Which solvable potential comes closest to the Cornell potential for strangeonium?

In the continuum in three dimensions, H = −2∇² + V(r), in GeV and GeV⁻¹, for two quarks of mass 0.5, with V(r) = −0.4/r + 0.15r. With n radial nodes, bound the levels (n = 0, ℓ = 3), (n = 1, ℓ = 2), (n = 0, ℓ = 6) and (n = 2, ℓ = 3) by pointwise comparison with solvable potentials. Errors, in brackets, are relative to the kinetic energy.

Bounds are rounded outwards (lower ones down, upper ones up). Errors and the gap come from the printed numbers.

Let U be V plus the centrifugal term. If U − W ≥ c everywhere, min–max puts each level above c plus W's level, and U − W ≤ c puts it below. Each c is proved in interval arithmetic, for rounded parameters. Only some of the forms tried are listed. On each side the last is the best, leaving aside any that barely improves on a simpler one. Errors are measured from the middle of the node count's interval.

For n = 0, ℓ = 3, U = −0.4/r + 0.15r + 24/r², and a validated node count gives 1.74236 < E < 1.74237, with a kinetic energy near 0.617.
- The Coulomb form, W = 2[s(s − 1)/r² − b/r], has the level 2[−b²/(2n + 2s)²]. With s = 4 and b = 4.33: W = 24/r² − 8.66/r and U − W ≥ 2.2262, tightest at r ≈ 7.4. Adding 2[−(4.33/8)²] ≈ −0.5859 gives E ≥ 1.640 (17%).
- The Pöschl–Teller form, W = 2[α²s(s − 1)/sinh²(αr) − α²b(b + 1) sech²(αr)], has the level 2[−α²(b − s − 2n)²] if b > s + 2n. With α = 0.069, s = 3.73 and b = 16.5: W = 0.0969615738/sinh²(0.069r) − 2.7494775 sech²(0.069r) and U − W ≥ 3.29207, tightest at r ≈ 9.8. Adding 2[−(0.069·12.77)²] ≈ −1.55278 gives E ≥ 1.7392 (0.51%).
- From below, the search found no gain from moving s away from 4 in the Coulomb form.
- The oscillator form, W = 2[s(s − 1)/r² + b²r²], has the level 2[b(4n + 2s + 1)]. With s = 4 and b = 0.0695: W = 24/r² + 0.0096605r² and U − W ≤ 0.5318, tightest at r ≈ 8.1. Adding 2[0.0695·9] ≈ 1.2510 gives E ≤ 1.783 (6.6%).
- The trigonometric Rosen–Morse form, W = 2[s(s − 1)α²/sin²(αr) − bα cot(αr)], has the level 2[−b²/(2n + 2s)² + α²(n + s)²] inside a wall at π/α. With α = 0.13, s = 5.01 and b = 4.41: W = 0.67904538/sin²(0.13r) − 1.1466 cot(0.13r) and U − W ≤ 1.28727, tightest at r ≈ 9.6. Adding 2[0.6513² − (4.41/10.02)²] ≈ 0.46097 gives E ≤ 1.7483 (0.96%).
- From above, the search found no gain from moving s away from 4 in the oscillator form.
The gap is 1.5%. This is how far the two best curves lie from U:
r | 4.1 | 5.8 | 7.7 | 10 | 12
probability inside r | 2% | 15% | 49% | 85% | 97%
Pöschl–Teller, below | 0.0140 | 0.0005 | 0.0019 | 0.00005 | 0.0085
trigonometric Rosen–Morse, above | 0.0286 | 0.0009 | 0.0026 | 0.0003 | 0.0207

For n = 1, ℓ = 2, U = −0.4/r + 0.15r + 12/r², and a validated node count gives 1.9461 < E < 1.9462, with a kinetic energy near 0.687.
- Coulomb, with s = 3 and b = 4.31: W = 12/r² − 8.62/r and U − W ≥ 2.2208, tightest at r ≈ 7.4. Adding 2[−(4.31/8)²] ≈ −0.5805 gives E ≥ 1.640 (45%).
- Pöschl–Teller, with α = 0.07, s = 2.75 and b = 16.6: W = 0.0471625/sinh²(0.07r) − 2.863168 sech²(0.07r) and U − W ≥ 3.3119, tightest at r ≈ 11. Adding 2[−(0.07·11.85)²] ≈ −1.3761 gives E ≥ 1.935 (1.6%).
- Oscillator, with s = 3 and b = 0.0646: W = 12/r² + 0.00834632r² and U − W ≤ 0.6302, tightest at r ≈ 9.3. Adding 2[0.0646·11] ≈ 1.4212 gives E ≤ 2.052 (15%).
- Trigonometric Rosen–Morse, with α = 0.14, s = 3.87 and b = 3.58: W = 0.43539048/sin²(0.14r) − 1.0024 cot(0.14r) and U − W ≤ 1.308, tightest at r ≈ 3.8 and 11. Adding 2[0.6818² − (3.58/9.74)²] ≈ 0.6595 gives E ≤ 1.968 (3.2%).

For n = 0, ℓ = 6, U = −0.4/r + 0.15r + 84/r², and a validated node count gives 2.50831 < E < 2.50832, with a kinetic energy near 0.861.
- Coulomb, with s = 7 and b = 9.11: W = 84/r² − 18.22/r and U − W ≥ 3.2698, tightest at r ≈ 11. Adding 2[−(9.11/14)²] ≈ −0.8469 gives E ≥ 2.422 (10%).
- Pöschl–Teller, with α = 0.048, s = 6.6 and b = 28.5: W = 0.17031168/sinh²(0.048r) − 3.874176 sech²(0.048r) and U − W ≥ 4.71698, tightest at r ≈ 8.5 and 13. Adding 2[−(0.048·21.9)²] ≈ −2.21004 gives E ≥ 2.5069 (0.16%).
- Oscillator, with s = 7 and b = 0.0584: W = 84/r² + 0.00682112r² and U − W ≤ 0.7887, tightest at r ≈ 11. Adding 2[0.0584·15] ≈ 1.7520 gives E ≤ 2.541 (3.8%).
- Trigonometric Rosen–Morse, with α = 0.088, s = 8.84 and b = 9.58: W = 1.0734051328/sin²(0.088r) − 1.68608 cot(0.088r) and U − W ≤ 1.88776, tightest at r ≈ 8.8 and 13. Adding 2[0.77792² − (9.58/17.68)²] ≈ 0.62310 gives E ≤ 2.5109 (0.30%).

For n = 2, ℓ = 3, U = −0.4/r + 0.15r + 24/r², and a validated node count gives 2.6261 < E < 2.6262, with a kinetic energy near 0.904.
- Coulomb, with s = 4 and b = 7.36: W = 24/r² − 14.72/r and U − W ≥ 2.9312, tightest at r ≈ 9.8. Adding 2[−(7.36/12)²] ≈ −0.7524 gives E ≥ 2.178 (50%).
- Pöschl–Teller, with α = 0.053, s = 3.69 and b = 25.5: W = 0.0557648298/sinh²(0.053r) − 3.7963635 sech²(0.053r) and U − W ≥ 4.3946, tightest at r ≈ 4.9 and 15. Adding 2[−(0.053·17.81)²] ≈ −1.7820 gives E ≥ 2.612 (1.6%).
- Oscillator, with s = 4 and b = 0.0554: W = 24/r² + 0.00613832r² and U − W ≤ 0.884, tightest at r ≈ 12. Adding 2[0.0554·17] ≈ 1.8836 gives E ≤ 2.768 (16%).
- Trigonometric Rosen–Morse, with α = 0.1, s = 5.67 and b = 7.02: W = 0.529578/sin²(0.1r) − 1.404 cot(0.1r) and U − W ≤ 1.8986, tightest at r ≈ 5.3 and 16. Adding 2[0.767² − (7.02/15.34)²] ≈ 0.7577 gives E ≤ 2.657 (3.4%).

By these comparisons, the step from (n = 0, ℓ = 3) up to (n = 1, ℓ = 2) is between 0.186 and 0.229, which proves their order.